Raising a lower bound with T1 and T2 operators, a few at a time: 4 electrons in 4 orbitals of the penta-2,4-dieniminium ion with its C3–H10 bond stretched to 1.40 Å

The penta-2,4-dieniminium ion (C₅H₈N⁺, SMILES C=C/C=C/C=[NH2+], with its heavy atoms numbered from the left), with its C3–H10 bond stretched from 1.08 to 1.40 Å. Bond lengths in Å: C3–C4 1.37. We keep 4 electrons in 4 localized RHF/6-31G orbitals, and freeze the other 40. Filled in the mean field: 1 = π(C3–C4–C5), 2 = σ(C3–H10). Empty: 3 = σ*(C3–H10), 4 = π*(C3–C4).

Let a_p and b_p remove an up and a down electron from orbital p, and E_pq = a_p†a_q + b_p†b_q. Then H = Σ h_pq E_pq + ½ Σ (pq|rs) (E_pq E_rs − δ_qr E_ps) is defined by these rounded integrals, with h_pq = h_qp and (pq|rs) = (qp|rs) = (rs|pq). Any others are set to zero. That can drop small repulsion integrals. With that and the rounding, this H is only a model of the active space. Energies are in millihartree.
h11 = −1593, h22 = −1936, h33 = −1373, h44 = −1392, h14 = −106, h23 = −127
(11|11) = 419, (11|22) = 292, (11|33) = 291, (11|44) = 390, (22|22) = 596, (22|33) = 576, (22|44) = 399, (33|33) = 601, (33|44) = 402, (44|44) = 491
(12|12) = 8, (13|13) = 5, (14|14) = 95, (23|23) = 163, (24|24) = 27, (34|34) = 21
(11|14) = −43, (11|23) = 60, (22|14) = 81, (22|23) = 13, (33|14) = 82, (33|23) = −7, (44|14) = 53, (44|23) = 112
(12|13) = 6, (12|24) = 14, (12|34) = 11, (13|24) = 11, (13|34) = 10, (14|23) = 34, (24|34) = 22

E₀ is the lowest energy of this finite-basis H for N↑ = 2 up and N↓ = 2 down electrons. Write u_p = a_p†a_p and d_p = b_p†b_p for the occupations. ⟨H⟩ is linear in the moments, the expectation values of normal-ordered products, which make up the reduced density matrices (RDMs). As H is real, we can take the state to be real, so that a product and its adjoint have the same moment. We also average every state over exchanging up and down, so that ⟨d1⟩ = ⟨u1⟩ and so on. Minimizing ⟨H⟩ over all values of the moments that meet a chosen set of necessary conditions is a semidefinite program, and gives a lower bound (the variational 2-RDM method, or bootstrap).

The N-representability conditions that we impose are:
- Sum rules: ⟨(N↑ − 2)X⟩ = ⟨(N↓ − 2)X⟩ = 0, where X is 1, a_p†a_q or b_p†b_q.
- The square O†O has ⟨O†O⟩ ≥ 0 for every real combination O of the operators in a chosen basis, so that their moment matrix ⟨A†B⟩ is positive semidefinite. It has a block for each way of changing N↑ and N↓, up to exchanging them: a†a (with b†b and 1), a†b, aa, ba, a†a†, a†b†, a and a†. Complete blocks give the P (pair), Q (hole pair) and G (particle–hole) conditions.

For a cubic operator O, the three-body terms cancel in the anticommutator {O†, O} = O†O + OO†, which we take as its square. So ⟨{O†, O}⟩ ≥ 0 is one more condition on the same moments (Erdahl). Cubic operators in the basis get blocks of their own, with entries ⟨{A†, B}⟩. The blocks are a†aa (with b†ba) and b†aa, which if complete give the T2 condition, and aaa and baa, which give T1. As in the T2′ condition, block a†aa can also take linear operators L′ and L″, through ⟨(O + L′)†(O + L′) + (O + L″)(O + L″)†⟩ ≥ 0. We still write this as ⟨{O†, O}⟩, counting L′ and L″ among O's terms and marking them, as in a1′ and a1″.

This H is small enough to diagonalize, so we do that first. To make a trial state, we take the main kets of the exact lowest state, and optimize and round their amplitudes. This trial state, which we don't normalize, gives an upper bound. In its kets, pq creates the singlet pair a_p†b_q† + a_q†b_p†, and pp creates a_p†b_p†.
ψ = 500|11 22⟩ − 70|11 33⟩ − 57|22 44⟩ + 14|14 22⟩ + 10|12 34⟩ − 9|11 44⟩ + 8|33 44⟩ − 5|14 23⟩ + 4|23 44⟩ − 3|11 23⟩ − 2|14 33⟩
Its energy is U ≈ −4927.953, and its correlation energy, counted from its first ket, is 37. The orbitals hold 1.97, 1.96, 0.04 and 0.03 electrons. By the gap we mean U minus the lower bound, and by a gain or loss a rise or fall of the lower bound. We also use E₀ to judge our progress and decide when to stop.

We start with every linear and quadratic operator in the basis. The bound is then −4929.676.

At each step we look for single operators or small groups that would rule out the current minimizer, and shortlist them, mainly by cheap estimates that use ψ. We try each candidate by solving again, and keep the one that raises the bound most per operator. Those that we show or work through are picked afterwards: the winner, and a sample that favours large gains and violations. Choices are made before rounding, and ties or very near ties are broken arbitrarily. Gains, losses and computed bounds follow from the rounded gaps, so a very small gain or loss shows as zero. Moments, matrix entries, weights and other diagnostics are each rounded from unrounded values, so they can disagree in the last digits, or show as zero when small. Numbers are computed in floating point unless they are called proved. Proved bounds are rounded outwards, and the windows between them come from the printed numbers, as do percentages. By the minimizer we mean the optimal moments, taken near their analytic centre if they aren't unique.

The dual solution is a certificate: it writes ⟨H⟩ as the bound plus nonnegative terms, such as weighted squares. A term's slack is its value in ψ, so the slacks add up to the gap and show where the bound, or ψ, falls short. In a tight certificate, an operator's square can therefore have a large weight only if the operator nearly annihilates ψ. A certificate's split into squares isn't unique, so squares that we quote in different places can come from different splits. If a square averages to −v at the minimizer, forcing it up to zero should raise the bound by about kv²/2, where k is its stiffness. A new operator often gains more than that, since it allows other squares too. One extra solve gives the stiffness of every square: 1/k = gᵀ(∇²Φ)⁻¹g, where g is the gradient of that average with respect to the independent moments, and Φ = −μ Σ log det is the interior-point solver's barrier, summed over the blocks and scalar inequalities, at the central path's point with μ = gap/200.

Step 1. The gap is 1.723. We try 22 candidates, and show 8.
Terms with most slack, taking at most one from each block: the square of a1†a2 + b1†b2 + 0.87 a4†a3 + 0.87 b4†b3 + … with weight 20 has 0.49.
(a) The minimizer has ⟨u4⟩ = 0.0166 (0.0153 in ψ) and ⟨u1u4⟩ = 0.0001 (0.0007 in ψ). For A = b1a4a1,
⟨{A†, A}⟩ = 1 − 2⟨u1⟩ − ⟨u4⟩ + ⟨u1u4⟩ + ⟨u1d1⟩ + ⟨u1d4⟩ = −0.00008
So O = A has ⟨{O†, O}⟩ = −0.000080, against 0.00031 in ψ.
Adding b1a4a1 would give the enlarged matrix the lowest eigenvalue −0.000082, whose eigenvector's square has stiffness 1000000, which suggests a gain of 0.003. It gains 0.009.
(b) The minimizer has ⟨u4⟩ = 0.0166 (0.0153 in ψ) and ⟨a1†b3†b4a2⟩ = −0.0069 (−0.0049 in ψ; coefficient 44 in ⟨H⟩, counting every term with this moment). For A = b2a4a1 and B = b1a3a1,
⟨{A†, A}⟩ = 1 − ⟨u1⟩ − ⟨u2⟩ − ⟨u4⟩ + ⟨u1u4⟩ + ⟨u1d2⟩ + ⟨u2d4⟩ = 0.0000
⟨{A†, B}⟩ = ⟨a1†b3†b4a2⟩ = −0.0069, ⟨{B†, B}⟩ = 1 − 2⟨u1⟩ − ⟨u3⟩ + ⟨u1u3⟩ + ⟨u1d1⟩ + ⟨u1d3⟩ = 0.030
So O = A + 0.2B has ⟨{O†, O}⟩ = −0.0016, against 0.00007 in ψ.
Adding b1a3a1 and b2a4a1 would give eigenvalue −0.0015 and stiffness 390000, so we expect 0.44. They gain 0.396, and separately they gain 0.000 and 0.002.
(c) The minimizer has ⟨u4d4⟩ = 0.0152 (0.0132 in ψ) and ⟨a1†b3†b4a2⟩ = −0.0069 (−0.0049 in ψ; coefficient 44 in ⟨H⟩). For A = b4†a4a1 and B = b3†a4a2,
⟨{A†, A}⟩ = ⟨u4⟩ + ⟨u1u4⟩ − ⟨u1d4⟩ − ⟨u4d4⟩ = 0.0000
⟨{A†, B}⟩ = −⟨a1†b3†b4a2⟩ = 0.0069, ⟨{B†, B}⟩ = ⟨u3⟩ + ⟨u2u4⟩ − ⟨u2d3⟩ − ⟨u3d4⟩ = 0.031
So O = A − 0.2B has ⟨{O†, O}⟩ = −0.0015, against 0.00010 in ψ.
Adding b3†a4a2 and b4†a4a1 would give eigenvalue −0.0015 and stiffness 410000, so we expect 0.46. They gain 0.403, and separately they gain 0.000 and 0.002.
Gains from other candidates: a3†a4a2, b2†b1a2 and b3†b4a2 → 0.505; b3†a3a1, b3†a4a2 and b4†a4a1 → 0.671; b3†a4a1 → 0.014; b3a3a1 and b4a3a2 → 0.403; b3a3a1, b4a3a2 and b3a4a2 → 0.671.
We keep b3†a3a1, b3†a4a2 and b4†a4a1.

Step 2. The gap is 1.052. We try 22 candidates, and show 7.
Terms with most slack: the square of u3 + d3 + 0.94 u2 − 1.93 + … with weight 131 has 0.25; the square of b3†a3a1 − 0.74 b4†a4a1 + 0.39 b3†a4a2 with weight 214 has 0.10; the square of b4a4 + 0.17 b4a1 + 0.17 b1a4 + 0.11 b1a1 + … with weight 390 has 0.09.
(a) The minimizer has ⟨u3d4⟩ = 0.0031 (0.0016 in ψ). For A = b4†a3a2 and B = b3†a4a2,
⟨{A†, A}⟩ = ⟨u4⟩ + ⟨u2u3⟩ − ⟨u2d4⟩ − ⟨u3d4⟩ = −0.00003
⟨{A†, B}⟩ = −⟨a3†b3†b4a4⟩ = −0.0047, ⟨{B†, B}⟩ = ⟨u3⟩ + ⟨u2u4⟩ − ⟨u2d3⟩ − ⟨u3d4⟩ = 0.031
So O = A + 0.1B has ⟨{O†, O}⟩ = −0.00066, against 0.00015 in ψ.
Adding b4†a3a2 would give eigenvalue −0.0013 and stiffness 350000, so we expect 0.30. It gains 0.184.
(b) The minimizer has ⟨u4⟩ = 0.0165 (0.0153 in ψ) and ⟨a2†b2†b4a4⟩ = −0.032 (−0.017 in ψ; coefficient 54 in ⟨H⟩). For A = b4a4a1 and B = b2a2a1,
⟨{A†, A}⟩ = 1 − ⟨u1⟩ − 2⟨u4⟩ + ⟨u1u4⟩ + ⟨u1d4⟩ + ⟨u4d4⟩ = 0.0000
⟨{A†, B}⟩ = ⟨a2†b2†b4a4⟩ = −0.032, ⟨{B†, B}⟩ = 1 − ⟨u1⟩ − 2⟨u2⟩ + ⟨u1u2⟩ + ⟨u1d2⟩ + ⟨u2d2⟩ = 0.97
So O = A + 0.03B has ⟨{O†, O}⟩ = −0.0010, against 0.00014 in ψ.
Adding b2a2a1 and b4a4a1 would give eigenvalue −0.0011 and stiffness 560000, so we expect 0.34. They gain 0.455, and separately they gain 0.000 and 0.001.
Gains from other candidates: b1†a4a1 → 0.042; b1†a3a2 → 0.019; b2†a3a1 → 0.138; b2†a4a2 → 0.143; b2a3a2, b1a4a2 and b4a4a3 → 0.222.
We keep b2a2a1 and b4a4a1. To see why b4a4a1 and b2a2a1 go together, note that b4a4a1|11 44⟩ = b2a2a1|11 22⟩. These kets have amplitudes −9 and 500 in ψ, so they cancel in b4a4a1 + 0.018 b2a2a1. Its square averages to 0.0000003 in ψ, against 0.00031 for b4a4a1 alone. The new certificate has b2a2a1 in the square of b4a4a1 + 0.023 b2a2a1, with weight 736, and its cross terms with b2a2a1 supply 34 of the coefficient 54 of ⟨a2†b2†b4a4⟩ in ⟨H⟩.

Step 3. The gap is 0.597. We try 24 candidates, and show 8.
Slack in each block or other part of the certificate, leaving out any that rounds to zero: a†a 0.39, a†b 0.07, ba 0.02, a†b† 0.03, b†aa 0.07, baa 0.02.
Terms with most slack: the square of a2†a3 + b2†b3 − 0.43 u3 + 0.81 + … with weight 230 has 0.19; the square of b4†a4a1 − 0.89 b3†a3a1 − 0.38 b3†a4a2 with weight 172 has 0.06.
The minimizer has ⟨a1†a3†a4a2⟩ = −0.0078 (−0.0071 in ψ; coefficient −92 in ⟨H⟩) and ⟨u1u3⟩ = 0.01949 (0.01980 in ψ). For A = b3†a3a1, B = b3†a4a2 and C = b3†a2a1,
⟨{A†, A}⟩ = ⟨u3⟩ + ⟨u1u3⟩ − ⟨u1d3⟩ − ⟨u3d3⟩ = 0.00195
⟨{A†, B}⟩ = ⟨a1†a3†a4a2⟩ = −0.00785, ⟨{B†, B}⟩ = ⟨u3⟩ + ⟨u2u4⟩ − ⟨u2d3⟩ − ⟨u3d4⟩ = 0.0316
⟨{A†, C}⟩ = ⟨u1a2†a3⟩ − ⟨d3a2†a3⟩ = −0.0084, ⟨{B†, C}⟩ = −⟨u2a1†a4⟩ + ⟨d3a1†a4⟩ = −0.026, ⟨{C†, C}⟩ = ⟨u3⟩ + ⟨u1u2⟩ − ⟨u1d3⟩ − ⟨u2d3⟩ = 0.96
So O = A + 0.26B + 0.02C has ⟨{O†, O}⟩ = −0.00022, against 0.00016 in ψ.
Adding b3†a2a1 would give eigenvalue −0.00024 and stiffness 2300000, so we expect 0.066. It gains 0.058.
Other candidates:
add | lowest eigenvector of the enlarged matrix | eigenvalue −v | eigenvector's square in ψ | k | kv²/2 | gain
b2†a2a1 | 0.8 b2†a2a1 − 0.6 b4†a4a1 + 0.3 b3†a3a1 + 0.09 b3†a4a2 | −0.00069 | 0.000015 | 450000 | 0.11 | 0.144
b2†a3a1 | 0.9 b3†a3a1 + 0.3 b3†a4a2 − 0.2 b4†a4a1 + 0.1 b2†a3a1 | −0.00046 | 0.00010 | 1100000 | 0.12 | 0.110
b2†a4a2 | 0.8 b3†a3a1 − 0.4 b2†a4a2 + 0.4 b4†a4a1 + 0.2 b3†a4a2 | −0.00048 | 0.000090 | 970000 | 0.11 | 0.095
b4†a3a2 | 0.7 b3†a3a1 + 0.6 b4†a3a2 + 0.2 b4†a4a1 + 0.2 b3†a4a2 | −0.00029 | 0.00019 | 210000 | 0.009 | 0.019
b2a3a1, b4a3a2, b2a4a3 | 0.7 b2a4a3 − 0.6 b4a3a2 − 0.3 b2a3a1 − 0.1 b4a4a1 + … | −0.0010 | 0.00006 | 270000 | 0.14 | 0.142
b4a3a2 | 0.9 b4a4a1 + 0.4 b4a3a2 + … | −0.000066 | 0.000076 | 700000 | 0.002 | 0.009
b3a4a2 | b4a4a1 − 0.2 b3a4a2 + 0.03 b2a2a1 | −0.000049 | 0.000079 | 980000 | 0.001 | 0.006
We keep b2†a2a1, which takes two electrons from π(C3–C4–C5) and σ(C3–H10) and puts one into σ(C3–H10).

Step 4. The gap is 0.453. We try 22 candidates, and show 10.
The minimizer has ⟨a1†a3†a4a2⟩ = −0.0079 (−0.0071 in ψ; coefficient −92 in ⟨H⟩). For A = b3†a3a1, B = b3†a4a2 and C = b2†a3a1,
⟨{A†, A}⟩ = ⟨u3⟩ + ⟨u1u3⟩ − ⟨u1d3⟩ − ⟨u3d3⟩ = 0.00212
⟨{A†, B}⟩ = ⟨a1†a3†a4a2⟩ = −0.00794, ⟨{B†, B}⟩ = ⟨u3⟩ + ⟨u2u4⟩ − ⟨u2d3⟩ − ⟨u3d4⟩ = 0.0320
⟨{A†, C}⟩ = ⟨a2†a3⟩ − ⟨d1a2†a3⟩ − ⟨d3a2†a3⟩ = −0.0034, ⟨{B†, C}⟩ = 0, ⟨{C†, C}⟩ = ⟨u2⟩ + ⟨u1u3⟩ − ⟨u1d2⟩ − ⟨u2d3⟩ = 0.032
So O = A + 0.25B + 0.1C has ⟨{O†, O}⟩ = −0.00021, against 0.000066 in ψ.
Adding b2†a3a1 would give eigenvalue −0.00028 and stiffness 770000, so we expect 0.030. It gains 0.038.
Other candidates:
add | eigenvector | −v | in ψ | k | kv²/2 | gain
b1†a4a1 | 0.7 b2†a2a1 − 0.6 b1†a4a1 − 0.3 b3†a3a1 − 0.1 b3†a4a2 + … | −0.00069 | 0.000026 | 98000 | 0.023 | 0.016
b1†a3a2 | 0.7 b1†a3a2 − 0.5 b3†a3a1 + 0.4 b2†a2a1 − 0.2 b3†a4a2 + … | −0.00027 | 0.00015 | 170000 | 0.006 | 0.011
b2†a3a1, b2†a4a2 | 0.7 b4†a4a1 − 0.7 b2†a4a2 − 0.2 b2†a3a1 − 0.1 b2†a2a1 + … | −0.00073 | 0.000036 | 120000 | 0.032 | 0.081
b2†a4a2 | 0.6 b4†a4a1 + 0.5 b3†a3a1 − 0.4 b2†a2a1 − 0.4 b2†a4a2 + … | −0.00042 | 0.000073 | 310000 | 0.027 | 0.041
b3a2a1 | 0.8 b4a4a1 + 0.6 b3a2a1 + … | −0.00028 | 0.000084 | 280000 | 0.011 | 0.017
b3a2a1, b1a3a2, b2a4a3 | 0.6 b2a4a3 + 0.5 b4a4a1 − 0.5 b1a3a2 + 0.4 b3a2a1 + … | −0.00080 | 0.000018 | 160000 | 0.051 | 0.078
b2a3a1 | b4a4a1 + 0.2 b2a3a1 + … | −0.000076 | 0.000066 | 2700000 | 0.008 | 0.015
b1a4a1 | 0.9 b4a4a1 − 0.5 b1a4a1 + … | −0.00014 | 0.000091 | 1800000 | 0.018 | 0.031
b2a4a3 | 0.8 b4a4a1 + 0.6 b2a4a3 + … | −0.00029 | 0.000077 | 230000 | 0.010 | 0.019
We keep b2†a4a2, which takes two electrons from σ(C3–H10) and π*(C3–C4) and puts one into σ(C3–H10). The new certificate has b2†a4a2 in the square of b3†a3a1 − 0.62 b2†a2a1 − 0.61 b2†a4a2 + 0.31 b3†a4a2 + …, with weight 133, and its cross terms with b2†a4a2 supply 100 of the coefficient 324 of ⟨d2a1†a4⟩ in ⟨H⟩.

Step 5. The gap is 0.412. We try 22 candidates, and show 7.
Terms with most slack: the square of a2†a3 + b2†b3 − 0.45 u3 + 0.87 + … with weight 173 has 0.14; the square of b4†a4a1 − 0.45 b3†a3a1 − 0.27 b3†a4a2 + 0.1 b2†a4a2 + … with weight 404 has 0.028.
(a) The minimizer has ⟨u4d4⟩ = 0.0138 (0.0132 in ψ) and ⟨u1d4⟩ = 0.00225 (0.00205 in ψ). For A = b4†a4a1, B = b2†a4a2, C = b3†a4a2 and D = b3†a2a1,
⟨{A†, A}⟩ = ⟨u4⟩ + ⟨u1u4⟩ − ⟨u1d4⟩ − ⟨u4d4⟩ = 0.000781
⟨{A†, B}⟩ = −⟨a1†b2†b4a2⟩ = 0.00064, ⟨{B†, B}⟩ = ⟨u2⟩ + ⟨u2u4⟩ − ⟨u2d2⟩ − ⟨u2d4⟩ = 0.0024
⟨{A†, C}⟩ = −⟨a1†b3†b4a2⟩ = 0.00498, ⟨{B†, C}⟩ = ⟨a2†a3⟩ − ⟨d2a2†a3⟩ − ⟨d4a2†a3⟩ = 0.00339, ⟨{C†, C}⟩ = ⟨u3⟩ + ⟨u2u4⟩ − ⟨u2d3⟩ − ⟨u3d4⟩ = 0.0319
⟨{A†, D}⟩ = −⟨a2†b4†b3a4⟩ = 0.0009, ⟨{B†, D}⟩ = ⟨a1†b2†b3a4⟩ = −0.031, ⟨{C†, D}⟩ = −⟨u2a1†a4⟩ + ⟨d3a1†a4⟩ = −0.025, ⟨{D†, D}⟩ = ⟨u3⟩ + ⟨u1u2⟩ − ⟨u1d3⟩ − ⟨u2d3⟩ = 0.96
So O = A − 0.2B − 0.14C − 0.01D has ⟨{O†, O}⟩ = −0.000074, against 0.000045 in ψ.
Adding b3†a2a1 would give eigenvalue −0.000075 and stiffness 5900000, so we expect 0.017. It gains 0.025.
(b) The minimizer has ⟨d3a1†a4⟩ = 0.0001 (0.0006 in ψ; coefficient 328 in ⟨H⟩) and ⟨u3d4⟩ = 0.0019 (0.0016 in ψ). For A = b3†a4a3, B = b3†a3a1 and C = b3†a4a2,
⟨{A†, A}⟩ = ⟨u3⟩ + ⟨u3u4⟩ − ⟨u3d3⟩ − ⟨u3d4⟩ = 0.00020
⟨{A†, B}⟩ = −⟨u3a1†a4⟩ + ⟨d3a1†a4⟩ = 0.00013, ⟨{B†, B}⟩ = ⟨u3⟩ + ⟨u1u3⟩ − ⟨u1d3⟩ − ⟨u3d3⟩ = 0.0021
⟨{A†, C}⟩ = ⟨u4a2†a3⟩ − ⟨d3a2†a3⟩ = −0.0028, ⟨{B†, C}⟩ = ⟨a1†a3†a4a2⟩ = −0.0076, ⟨{C†, C}⟩ = ⟨u3⟩ + ⟨u2u4⟩ − ⟨u2d3⟩ − ⟨u3d4⟩ = 0.0319
So O = A + 0.7B + 0.3C has ⟨{O†, O}⟩ = −0.00059, against 0.00026 in ψ.
Adding b3†a4a3 would give eigenvalue −0.00056 and stiffness 310000, so we expect 0.049. It gains 0.069.
Gains from other candidates: b2†a3a1 → 0.040; b3†a4a3 and b4†a3a2 → 0.111; b3a2a1 → 0.026; b3a2a1 and b3a3a1 → 0.039; b2a3a1 → 0.022.
We keep b3†a4a3, which takes two electrons from σ*(C3–H10) and π*(C3–C4) and puts one into σ*(C3–H10). The new certificate has b3†a4a3 in the square of b3†a4a3 + 0.92 b3†a3a1 + 0.7 b2†a2a1 + 0.24 b3†a4a2 + …, with weight 167, and its cross terms with b3†a4a3 supply 308 of the coefficient 328 of ⟨d3a1†a4⟩ in ⟨H⟩.

Step 6. The gap is 0.343. We try 23 candidates, and show 11.
(a) The minimizer has ⟨u4a2†a3⟩ = −0.0016 (−0.0009 in ψ; coefficient 360 in ⟨H⟩) and ⟨d3a1†a4⟩ = 0.00026 (0.00057 in ψ; coefficient 328 in ⟨H⟩). For A = b3†a4a3, B = b3†a3a1, C = b3†a4a2 and D = b2†a4a3,
⟨{A†, A}⟩ = ⟨u3⟩ + ⟨u3u4⟩ − ⟨u3d3⟩ − ⟨u3d4⟩ = 0.00035
⟨{A†, B}⟩ = −⟨u3a1†a4⟩ + ⟨d3a1†a4⟩ = 0.00037, ⟨{B†, B}⟩ = ⟨u3⟩ + ⟨u1u3⟩ − ⟨u1d3⟩ − ⟨u3d3⟩ = 0.00208
⟨{A†, C}⟩ = ⟨u4a2†a3⟩ − ⟨d3a2†a3⟩ = −0.00243, ⟨{B†, C}⟩ = ⟨a1†a3†a4a2⟩ = −0.00764, ⟨{C†, C}⟩ = ⟨u3⟩ + ⟨u2u4⟩ − ⟨u2d3⟩ − ⟨u3d4⟩ = 0.0319
⟨{A†, D}⟩ = ⟨a2†a3⟩ − ⟨d3a2†a3⟩ − ⟨d4a2†a3⟩ = −0.0026, ⟨{B†, D}⟩ = ⟨a1†b2†b3a4⟩ = −0.0306, ⟨{C†, D}⟩ = −⟨a2†b2†b3a3⟩ = 0.137, ⟨{D†, D}⟩ = ⟨u2⟩ − ⟨u2d3⟩ − ⟨u2d4⟩ + ⟨u3u4⟩ = 0.96
So O = A + 0.6B + 0.3C − 0.02D has ⟨{O†, O}⟩ = −0.00022, against 0.000087 in ψ.
Adding b2†a4a3 would give eigenvalue −0.00018 and stiffness 1600000, so we expect 0.026. It gains 0.046.
(b) The minimizer has ⟨u4d4⟩ = 0.0137 (0.0132 in ψ) and ⟨a1†a3†a4a2⟩ = −0.0076 (−0.0071 in ψ; coefficient −92 in ⟨H⟩). For A = b4†a4a2, B = b4†a3a1 and C = b4†a2a1,
⟨{A†, A}⟩ = ⟨u4⟩ + ⟨u2u4⟩ − ⟨u2d4⟩ − ⟨u4d4⟩ = 0.00229
⟨{A†, B}⟩ = ⟨a1†a3†a4a2⟩ = −0.00764, ⟨{B†, B}⟩ = ⟨u4⟩ + ⟨u1u3⟩ − ⟨u1d4⟩ − ⟨u3d4⟩ = 0.0317
⟨{A†, C}⟩ = −⟨u2a1†a4⟩ + ⟨d4a1†a4⟩ = −0.0279, ⟨{B†, C}⟩ = ⟨u1a2†a3⟩ − ⟨d4a2†a3⟩ = 0.000, ⟨{C†, C}⟩ = ⟨u4⟩ + ⟨u1u2⟩ − ⟨u1d4⟩ − ⟨u2d4⟩ = 0.96
So O = A + 0.2B + 0.03C has ⟨{O†, O}⟩ = −0.00031, against 0.000076 in ψ.
Adding b4†a2a1, b4†a3a1 and b4†a4a2 would give eigenvalue −0.00033 and stiffness 1300000, so we expect 0.071. They gain 0.052, though none of them helps alone.
Gains from other candidates: b1†a3a2 → 0.016; b3†a2a1 → 0.028; b4†a3a2 → 0.042; b3a2a1 → 0.015; b3a2a1, b3a3a1 and b2a4a2 → 0.027; b4a2a1, b4a3a1 and b1a4a2 → 0.032; b4a3a1, b4a4a2 and b4a4a3 → 0.052; b1a4a1 → 0.006; b4a3a2 → 0.001.
We keep b2†a4a3, which takes two electrons from σ*(C3–H10) and π*(C3–C4) and puts one into σ(C3–H10).

Step 7. The gap is 0.297. We try 24 candidates, and show 9.
Slack by part: a†a 0.136, a†b 0.016, ba 0.053, a†a† 0.001, a†b† 0.059, b†aa 0.030, baa 0.002.
Terms with most slack: the square of a1†a4 + b1†b4 + 0.43 a2†a3 + 0.43 b2†b3 + … with weight 193 has 0.10; the square of a2†b2† + 0.14 a3†b3† − 0.13 a2†b3† − 0.13 a3†b2† + … with weight 378 has 0.040.
(a) The minimizer has ⟨a1†b4†b2a3⟩ = −0.00051 (−0.00017 in ψ; coefficient 44 in ⟨H⟩). For A = b1†a3a2 and B = b3†a4a3,
⟨{A†, A}⟩ = ⟨u1⟩ − ⟨u1d2⟩ − ⟨u1d3⟩ + ⟨u2u3⟩ = 0.00025
⟨{A†, B}⟩ = ⟨a1†b4†b2a3⟩ = −0.00051, ⟨{B†, B}⟩ = ⟨u3⟩ + ⟨u3u4⟩ − ⟨u3d3⟩ − ⟨u3d4⟩ = 0.00037
So O = A + 0.9B has ⟨{O†, O}⟩ = −0.00037, against 0.00023 in ψ.
Adding b1†a3a2 would give eigenvalue −0.00031 and stiffness 280000, so we expect 0.013. It gains 0.019.
(b) The minimizer has ⟨a2†b3†b4a4⟩ = −0.00020 (0.00010 in ψ; coefficient 88 in ⟨H⟩) and ⟨a3†b3†b4a4⟩ = 0.0030 (0.0024 in ψ; coefficient 42 in ⟨H⟩). For A = b4†a3a2, B = b3†a4a3 and C = b3†a4a2,
⟨{A†, A}⟩ = ⟨u4⟩ + ⟨u2u3⟩ − ⟨u2d4⟩ − ⟨u3d4⟩ = 0.00038
⟨{A†, B}⟩ = ⟨a2†b3†b4a4⟩ = −0.00020, ⟨{B†, B}⟩ = ⟨u3⟩ + ⟨u3u4⟩ − ⟨u3d3⟩ − ⟨u3d4⟩ = 0.00037
⟨{A†, C}⟩ = −⟨a3†b3†b4a4⟩ = −0.0030, ⟨{B†, C}⟩ = ⟨u4a2†a3⟩ − ⟨d3a2†a3⟩ = −0.0024, ⟨{C†, C}⟩ = ⟨u3⟩ + ⟨u2u4⟩ − ⟨u2d3⟩ − ⟨u3d4⟩ = 0.032
So O = A + 0.9B + 0.2C has ⟨{O†, O}⟩ = −0.00046, against 0.00033 in ψ.
Adding b4†a3a2 would give eigenvalue −0.00039 and stiffness 260000, so we expect 0.020. It gains 0.051.
(c) The minimizer has ⟨u4⟩ = 0.0158 (0.0153 in ψ). For A = b4a3a1, B = b1a4a3 and C = b4a4a2,
⟨{A†, A}⟩ = 1 − ⟨u1⟩ − ⟨u3⟩ − ⟨u4⟩ + ⟨u1u3⟩ + ⟨u1d4⟩ + ⟨u3d4⟩ = 0.00242
⟨{A†, B}⟩ = −⟨a1†b4†b1a4⟩ = −0.00144, ⟨{B†, B}⟩ = 1 − ⟨u1⟩ − ⟨u3⟩ − ⟨u4⟩ + ⟨u1d3⟩ + ⟨u1d4⟩ + ⟨u3u4⟩ = 0.00072
⟨{A†, C}⟩ = ⟨a1†a3†a4a2⟩ = −0.0076, ⟨{B†, C}⟩ = ⟨a1†b3†b2a4⟩ = 0.0022, ⟨{C†, C}⟩ = 1 − ⟨u2⟩ − 2⟨u4⟩ + ⟨u2u4⟩ + ⟨u2d4⟩ + ⟨u4d4⟩ = 0.032
So O = A + B + 0.2C has ⟨{O†, O}⟩ = −0.00062, against 0.000073 in ψ.
Adding b4a3a1, b4a4a2 and b1a4a3 would give eigenvalue −0.00033 and stiffness 1000000, so we expect 0.054. They gain 0.037, though none of them helps alone.
Gains from other candidates: b1†a2a1, b4†a4a2 and b4†a4a3 → 0.023; b2†a3a1 → 0.048; b3†a2a1 → 0.024; b2a3a1 → 0.012; b4a3a1 and b1a4a3 → 0.004; b4a3a2 → 0.001.
We keep b4†a3a2, which takes two electrons from σ(C3–H10) and σ*(C3–H10) and puts one into π*(C3–C4). Note that (b4†a3a2)†|11 44⟩ = (b2†a4a3)†|11 22⟩. These kets have amplitudes −9 and 500 in ψ, so they cancel in the adjoint of b4†a3a2 + 0.018 b2†a4a3. Its square averages to 0.0000003 in ψ, against 0.00031 for b4†a3a2 alone. The new certificate has b4†a3a2 in the square of b4†a3a2 + 0.1 b3†a4a3 + 0.05 b2†a2a1 + 0.018 b2†a4a3 + …, with weight 815, and its cross terms with b4†a3a2 supply 29 of the coefficient 54 of ⟨a2†b2†b4a4⟩ in ⟨H⟩.

Step 8. The gap is 0.246. We try 22 candidates, and show 7.
add | eigenvector | −v | in ψ | k | kv²/2 | gain
b1†a4a1 | 0.6 b3†a4a3 − 0.6 b1†a4a1 + 0.4 b2†a2a1 − 0.2 b3†a3a1 + … | −0.00022 | 0.000015 | 230000 | 0.006 | 0.011
b2†a3a1 | 0.7 b4†a4a1 − 0.6 b2†a4a2 − 0.3 b3†a3a1 − 0.2 b2†a3a1 + … | −0.00021 | 0.000005 | 650000 | 0.014 | 0.038
b2†a3a2, b3†a3a2, b4†a4a3 | 0.7 b3†a3a2 + 0.6 b4†a4a3 + 0.4 b2†a3a2 | −0.00022 | 0.00014 | 630000 | 0.015 | 0.013
b3†a3a2, b4†a3a1 | b3†a3a2 − 0.2 b4†a3a1 | −0.000015 | 0.000010 | 2000000 | <0.001 | 0.000
b3a2a1, b1a3a2, b4a3a2 | 0.8 b3a2a1 − 0.5 b1a3a2 + 0.4 b4a3a2 − 0.03 b4a4a1 + … | −0.00014 | 0.000005 | 290000 | 0.003 | 0.002
b2a4a1, b3a4a1, b4a4a2 | 0.9 b3a4a1 + 0.4 b2a4a1 + 0.1 b4a4a2 | −0.00020 | 0.00010 | 1700000 | 0.034 | 0.025
b3a4a1, b4a4a2 | b3a4a1 + 0.2 b4a4a2 | −0.000015 | 0.000010 | 2000000 | <0.001 | 0.000
We keep b2†a3a1, which takes two electrons from π(C3–C4–C5) and σ*(C3–H10) and puts one into σ(C3–H10). The new certificate has b2†a3a1 in the square of b2†a2a1 + 0.76 b2†a4a2 + 0.72 b3†a3a1 + 0.19 b2†a3a1 + …, with weight 196, and its cross terms with b2†a3a1 supply 75 of the coefficient 216 of ⟨u1a2†a3⟩ in ⟨H⟩.

Step 9. The gap is 0.208. We try 15 candidates.
Slack by part: a†a 0.104, a†b 0.013, ba 0.031, a†b† 0.038, b†aa 0.022.
Terms with most slack: the square of a1†a4 + b1†b4 + 0.39 a2†a3 + 0.39 b2†b3 + … with weight 200 has 0.10; the square of a2†b2† + 0.14 a3†b3† − 0.11 a2†b3† − 0.11 a3†b2† + … with weight 406 has 0.033.
As a check, we then solve for each operator not yet in block b†aa, with these gains: b1†a2a1 → 0.000; b1†a3a1 → 0.000; b1†a4a1 → 0.009; b1†a3a2 → 0.006; b1†a4a2 → 0.000; b1†a4a3 → 0.000; b2†a4a1 → 0.000; b2†a3a2 → 0.000; b3†a2a1 → 0.010; b3†a4a1 → 0.000; b3†a3a2 → 0.000; b4†a2a1 → 0.000; b4†a3a1 → 0.000; b4†a4a2 → 0.000; b4†a4a3 → 0.000.
The best of these is also the best of our candidates. We keep b3†a2a1, which takes two electrons from π(C3–C4–C5) and σ(C3–H10) and puts one into σ*(C3–H10).

Step 10. The gap is 0.198. We try 14 candidates, and show 6.
add | eigenvector | −v | in ψ | k | kv²/2 | gain
b1†a2a1, b3†a3a2, b4†a2a1 | 0.9 b1†a2a1 + 0.4 b3†a3a2 + 0.03 b4†a2a1 | −0.00019 | 0.000010 | 490000 | 0.009 | 0.004
b1†a3a1, b1†a4a2, b1†a4a3 | b1†a3a1 + 0.2 b1†a4a2 − 0.03 b1†a4a3 | −0.00011 | 0.000044 | 2600000 | 0.016 | 0.016
b1†a4a1 | 0.6 b1†a4a1 − 0.5 b3†a4a3 − 0.4 b2†a4a2 + 0.3 b4†a4a1 + … | −0.00010 | 0.000002 | 630000 | 0.003 | 0.006
b1†a3a2 | 0.9 b1†a3a2 − 0.3 b3†a3a1 + 0.3 b2†a2a1 − 0.1 b4†a3a2 + … | −0.00014 | 0.000004 | 370000 | 0.004 | 0.008
b1a2a1, b1a3a1, b1a4a2 | b1a4a2 + 0.2 b1a3a1 + 0.03 b1a2a1 | −0.00011 | 0.000044 | 2600000 | 0.016 | 0.016
b3a4a1, b1a4a3, b4a4a3 | 0.9 b1a4a3 + 0.4 b3a4a1 + 0.03 b4a4a3 | −0.00019 | 0.000010 | 490000 | 0.009 | 0.004
We keep b1†a3a2, which takes two electrons from σ(C3–H10) and σ*(C3–H10) and puts one into π(C3–C4–C5). Since b1†a3a2 puts an electron into the nearly full π(C3–C4–C5), and its adjoint puts an electron into the nearly full σ(C3–H10), both nearly annihilate ψ, and its square averages to only 0.0003 there. The new certificate has b1†a3a2 in the square of b1†a3a2 + 0.13 b2†a3a1 − 0.13 b2†a4a2 − 0.09 b3†a4a3 + …, with weight 162, and its cross terms with b1†a3a2 supply 43 of the coefficient 44 of ⟨a1†b4†b3a2⟩ in ⟨H⟩.

Step 11. The gap is 0.190. We try 11 candidates, and show 4.
(a) For A = b1†a4a1, B = b3†a4a3, C = b2†a4a2 and D = b2†a3a1,
⟨{A†, A}⟩ = ⟨u1⟩ + ⟨u1u4⟩ − ⟨u1d1⟩ − ⟨u1d4⟩ = 0.00074
⟨{A†, B}⟩ = −⟨a1†b3†b1a3⟩ = 0.000480, ⟨{B†, B}⟩ = ⟨u3⟩ + ⟨u3u4⟩ − ⟨u3d3⟩ − ⟨u3d4⟩ = 0.00039
⟨{A†, C}⟩ = −⟨a1†b2†b1a2⟩ = −0.00105, ⟨{B†, C}⟩ = −⟨a2†b3†b2a3⟩ = −0.00074, ⟨{C†, C}⟩ = ⟨u2⟩ + ⟨u2u4⟩ − ⟨u2d2⟩ − ⟨u2d4⟩ = 0.00188
⟨{A†, D}⟩ = −⟨a1†b3†b4a2⟩ = 0.00478, ⟨{B†, D}⟩ = ⟨a1†b3†b2a4⟩ = 0.00235, ⟨{C†, D}⟩ = ⟨a1†a3†a4a2⟩ = −0.00718, ⟨{D†, D}⟩ = ⟨u2⟩ + ⟨u1u3⟩ − ⟨u1d2⟩ − ⟨u2d3⟩ = 0.0325
So O = A − 0.9B − 0.5C − 0.2D has ⟨{O†, O}⟩ = −0.00016, against 0.000029 in ψ.
Adding b1†a4a1 would give eigenvalue −0.00011 and stiffness 660000, so we expect 0.004. It gains 0.010.
(b) For A = b1†a2a1, B = b3†a3a2 and C = b4†a2a1,
⟨{A†, A}⟩ = ⟨u1⟩ + ⟨u1u2⟩ − ⟨u1d1⟩ − ⟨u1d2⟩ = 0.00094
⟨{A†, B}⟩ = ⟨a1†b3†b1a3⟩ = −0.00048, ⟨{B†, B}⟩ = ⟨u3⟩ + ⟨u2u3⟩ − ⟨u2d3⟩ − ⟨u3d3⟩ = 0.00074
⟨{A†, C}⟩ = ⟨a1†a4⟩ − ⟨d1a1†a4⟩ − ⟨d2a1†a4⟩ = −0.0280, ⟨{B†, C}⟩ = ⟨a1†b3†b4a3⟩ = 0.0003, ⟨{C†, C}⟩ = ⟨u4⟩ + ⟨u1u2⟩ − ⟨u1d4⟩ − ⟨u2d4⟩ = 0.96
So O = A + 0.5B + 0.03C has ⟨{O†, O}⟩ = −0.00016, against 0.000016 in ψ.
Adding b1†a2a1, b3†a3a2 and b4†a2a1 would give eigenvalue −0.00013 and stiffness 620000, so we expect 0.005. They gain 0.002, though none of them helps alone.
Gains from other candidates: b1†a3a1, b1†a4a2 and b1†a4a3 → 0.013; b1a2a1, b1a3a1 and b1a4a2 → 0.013.
We keep b1†a4a1, which takes two electrons from π(C3–C4–C5) and π*(C3–C4) and puts one into π(C3–C4–C5).

Step 12. The gap is 0.180. We try 10 candidates, and show 3.
Gains from some candidates: b1†a3a1, b1†a4a2 and b1†a4a3 → 0.011; b1†a4a2, b2†a3a2 and b3†a3a2 → 0.001; b1a2a1, b1a3a1 and b1a4a2 → 0.011.
A larger group can help where its members can't. So when progress is slow, we may also add many of a block's operators at once, and repeatedly drop those that the certificate needs least. Of the groups along the way that are small enough for one step (never over 14) and keep over 15% of the gain that the pruning starts with, we take the one that gains most per operator. Blocks that are hardly violated or lack fewer than four operators are left out. A dash means that the operators added gain too little to be worth pruning, or that pruning left no such group. In block a†aa the pruning starts from only 64 of the missing operators.
block | lowest eigenvalue if complete | missing operators | gain from all | group left by pruning | its gain | per operator
a†aa | −0.00068 | 96 | 0.162 | u2a4, a3†a4a2, u4a1, b1†b4a4, b2†b3a1, b2†b4a3, b3†b2a1, b3†b4a2, b3†b2a4, d3a4, b4†b1a1, d4a1, a1′, a4″ | 0.025 | 0.0018
b†aa | −0.00032 | 12 | 0.066 | b1†a4a2, b1†a4a3, b2†a3a2, b3†a3a2, b4†a2a1, b4†a3a1, b4†a4a2 | 0.055 | 0.0079
baa | −0.00032 | 22 | 0.066 | b1a2a1, b1a3a1, b4a3a1, b2a4a1, b3a4a1, b4a4a2, b4a4a3 | 0.055 | 0.0079
We keep b1a2a1, b1a3a1, b4a3a1, b2a4a1, b3a4a1, b4a4a2 and b4a4a3.

Step 13. The gap is 0.125. We try 10 candidates, and show 6.
Slack by part: a†a 0.058, a†b 0.003, ba 0.039, a†b† 0.012, b†aa 0.009, baa 0.004.
add | eigenvector | −v | in ψ | k | kv²/2 | gain
b1†a2a1, b2†a4a1, b4†a2a1 | b2†a4a1 − 0.2 b1†a2a1 − 0.03 b4†a2a1 | −0.0000055 | 0.000012 | 9500000 | <0.001 | 0.001
b4a2a1 | 0.8 b4a2a1 + 0.6 b4a3a1 + 0.1 b4a4a2 − 0.07 b1a3a1 + … | −0.000058 | 0.0000053 | 530000 | 0.001 | 0.001
b4a2a1, b2a3a2, b1a4a3 | 0.6 b4a3a1 + 0.5 b2a3a2 − 0.5 b1a4a3 + 0.4 b4a2a1 + … | −0.00010 | 0.000005 | 1100000 | 0.006 | 0.008
b2a3a2, b1a4a3 | 0.6 b1a4a3 − 0.6 b2a3a2 − 0.5 b4a3a1 − 0.1 b4a4a2 + … | −0.000083 | 0.0000045 | 1000000 | 0.003 | 0.006
b2a3a2 | 0.7 b4a3a1 + 0.7 b2a3a2 + 0.1 b4a4a2 − 0.04 b3a4a1 + … | −0.000042 | 0.0000020 | 2500000 | 0.002 | 0.003
b3a3a2 | 0.6 b4a3a1 + 0.5 b3a3a2 + 0.5 b3a4a1 + 0.3 b2a4a1 + … | −0.0000034 | 0.0000063 | 80000000 | <0.001 | 0.001
We keep b2a3a2 and b1a4a3. Note that (b1a4a3)†|14 22⟩ = −(b4a4a3)†|11 22⟩. These kets have amplitudes 14 and 500 in ψ, so they cancel in the adjoint of b1a4a3 + 0.028 b4a4a3. Its square averages to 0.00020 in ψ, against 0.0010 for b1a4a3 alone. The new certificate has b1a4a3 in the square of b1a4a3 − 0.22 b2a3a2 − 0.1 b4a4a2 − 0.08 b4a3a1 + 0.03 b4a4a3 + …, with weight 324, and its cross terms with b1a4a3 supply 55 of the coefficient 190 of ⟨a1†b4†b1a4⟩ in ⟨H⟩.

Step 14. The gap is 0.119. We try 5 candidates, and show 3.
Terms with most slack: the square of a2†a3 + b2†b3 + 0.93 a1†a4 + 0.93 b1†b4 + … with weight 81 has 0.051; the square of b4a3 + b3a4 + 0.09 b4a2 + 0.09 b2a4 + … with weight 65 has 0.026.
Gains from some candidates: b4a2a1 → 0.002; b3a3a2 → 0.001; b1a4a2 → 0.001.
We again add many operators at once and prune them. In block a†aa the pruning starts from only 64 of the missing operators.
block | lowest eigenvalue if complete | missing operators | gain from all | group left by pruning | its gain | per operator
a†aa | −0.00073 | 96 | 0.101 | – | – | –
b†aa | −0.000028 | 12 | 0.005 | b1†a3a1, b1†a4a2, b1†a4a3, b2†a4a1, b3†a4a1, b4†a2a1, b4†a4a3 | 0.004 | 0.0006
baa | −0.000028 | 13 | 0.005 | b4a2a1, b3a3a2, b1a4a2 | 0.005 | 0.0017
We keep b4a2a1, which takes three electrons from π(C3–C4–C5), σ(C3–H10) and π*(C3–C4).

Step 15. The gap is 0.117. We try 3 candidates.
As a check, we then solve for each operator not yet in block baa, with these gains: b3a2a1 → 0.000; b2a3a1 → 0.000; b3a3a1 → 0.000; b1a4a1 → 0.000; b1a3a2 → 0.000; b3a3a2 → 0.002; b4a3a2 → 0.000; b1a4a2 → 0.000; b2a4a2 → 0.000; b3a4a2 → 0.000; b2a4a3 → 0.000; b3a4a3 → 0.000.
The best of these is also the best of our candidates. We keep b3a3a2, which takes three electrons from σ(C3–H10) and σ*(C3–H10). Since b3a3a2 takes an electron from the nearly empty σ*(C3–H10), and its adjoint puts an electron into the nearly full σ(C3–H10), both nearly annihilate ψ, and its square averages to only 0.0003 there. The new certificate has b3a3a2 in the square of b4a3a1 + 0.64 b3a4a1 − 0.56 b2a3a2 + 0.47 b3a3a2 + 0.08 b1a3a1 + …, with weight 239, and its cross terms with b3a3a2 supply 18 of the coefficient 24 of ⟨a1†b1†b3a2⟩ in ⟨H⟩.

With 25 operators added, the bound is −4928.068 and the gap is 0.115. We stop here, after trying one more step and undoing it, because its best candidate, b1a4a2, would gain only 0.001. Adding many operators at once and pruning them gives no better small group.

To judge what completing one block would gain, we can add up kv²/2 over the negative eigenvectors that it would have at the last minimizer:
block | lowest eigenvalue | Σ kv²/2 | gain
a†aa | −0.00078 | 0.11 | 0.097
b†aa | −0.0000060 | 0.001 | 0.001
aaa | 0 | 0 | 0.000
baa | −0.0000060 | 0.001 | 0.001
Completing every cubic block would leave a gap of 0.018.

To see which of the first 14 choices still matter, we take each out of the final basis in turn:
operators | gain when added | loss if removed now
b3†a3a1, b3†a4a2, b4†a4a1 | 0.671 | 0.015
b2a2a1, b4a4a1 | 0.455 | 0.000
b2†a2a1 | 0.144 | 0.002
b2†a4a2 | 0.041 | 0.001
b3†a4a3 | 0.069 | 0.004
b2†a4a3 | 0.046 | 0.004
b4†a3a2 | 0.051 | 0.004
b2†a3a1 | 0.038 | 0.002
b3†a2a1 | 0.010 | 0.002
b1†a3a2 | 0.008 | 0.004
b1†a4a1 | 0.010 | 0.001
b1a2a1, b1a3a1, b4a3a1, b2a4a1, b3a4a1, b4a4a2, b4a4a3 | 0.055 | 0.061
b2a3a2, b1a4a3 | 0.006 | 0.007
b4a2a1 | 0.002 | 0.003

Call an orbital full if it holds over 1.5 electrons in ψ, empty if under 0.5, and otherwise half-full. This is what the bound loses when a whole class of operators is taken out of the basis, leaving aside the constant and any linear operators:
takes electrons from | puts them into | operators | loss
empty, full | full | 4 | 0.033
full, full | full | 1 | 0.002
empty, empty | full | 1 | 0.004
full, full | empty | 1 | 0.002
empty, full | empty | 4 | 0.053
empty, empty | empty | 1 | 0.004
full, full, full | – | 2 | 0.004
empty, full, full | – | 4 | 0.038
empty, empty, full | – | 6 | 0.041
empty, empty, empty | – | 1 | 0.009

A cheaper search takes the candidate with the highest score per operator at each step, without trying the others. Let −v be the lowest eigenvalue that the candidate's block would have at the minimizer, and s the average in ψ of that eigenvector's square. From the same start, each score picks up to 13 operators, and stops sooner if it finds no candidate that fits. These are its picks, and the gap after each:
By the violation v: b3†a3a1, b3†a4a2 and b4†a4a1 → 1.052; b4†a3a2 → 0.868; b2†a2a1 → 0.722; b2†a4a3 → 0.410; b1†a4a1 → 0.396; b3†a4a3 → 0.346; b2†a4a2 → 0.235; b2†a3a1 → 0.199; b1†a3a2 → 0.190; b3†a2a1 → 0.180.
By the relative violation v/(v + s): b1†a4a2 and b2†a3a2 → 1.327; b2†a4a1 → 1.301; b1†a2a1 → 1.171; b3†a3a2 → 1.159; b4†a4a3 → 1.081; b3†a4a1 → 0.949; b4†a3a1 → 0.867; b4†a4a2 → 0.474; b4†a2a1 → 0.270; b1†a3a1 → 0.249; b1†a4a3 → 0.191.
By their product v²/(v + s): b3†a3a1, b3†a4a2 and b4†a4a1 → 1.052; b4†a3a2 → 0.868; b2†a2a1 → 0.722; b2†a4a3 → 0.410; b1†a4a1 → 0.396; b3†a4a3 → 0.346; b2†a4a2 → 0.235; b2†a3a1 → 0.199; b1†a3a2 → 0.190; b3†a2a1 → 0.180.
By the estimate kv²/2, capped at gap × v/(v + s): b3†a3a1, b3†a4a2 and b4†a4a1 → 1.052; b4†a3a2 → 0.868; b2†a2a1 → 0.722; b2†a4a3 → 0.410; b2†a4a2 → 0.334; b3†a4a3 → 0.246; b2†a3a1 → 0.208; b3†a2a1 → 0.198; b1†a3a2 → 0.190; b1†a4a1 → 0.180.
The search above left 0.190 after 13 operators.

The sum-of-squares certificate for the conditions that we chose, rounded to rational numbers and verified in exact arithmetic, proves E₀ ≥ −4928.069. These are some of its main squares:
weight | operator | slack
734 | b3a3 + 0.14 b2a2 + 0.04 b3a2 + 0.04 b2a3 + … | 0.009
417 | b3†a4a3 + 0.49 b1†a3a2 − 0.18 b2†a2a1 + 0.17 b3†a4a2 + … | 0.004
351 | b4a3a1 + 0.47 b3a4a1 + 0.32 b3a3a2 + 0.23 b4a4a2 + … | 0.002
298 | b4†a4a1 + 0.65 b3†a3a1 − 0.5 b2†a2a1 + 0.3 b4†a3a2 + … | 0.003
244 | b2a3a2 + 0.83 b4a2a1 − 0.61 b2a4a1 − 0.26 b3a3a2 + … | 0.002
150 | b3†a3a1 + 0.84 b4†a3a2 − 0.64 b1†a3a2 + 0.56 b2†a4a2 + … | 0.0005
Note that b3a3|11 33⟩ = b2a2|11 22⟩. These kets have amplitudes −70 and 500 in ψ, so they cancel in b3a3 + 0.14 b2a2. Its square averages to less than 0.00001 in ψ, against 0.019 for b3a3 alone.

With the trial state, we have proved −4928.069 ≤ E₀ ≤ −4927.952, a window of 0.117, or 0.32% of ψ's correlation energy. Our earlier diagonalization gave E₀ ≈ −4927.966, so the lower bound is off by 0.103 and the upper by 0.014.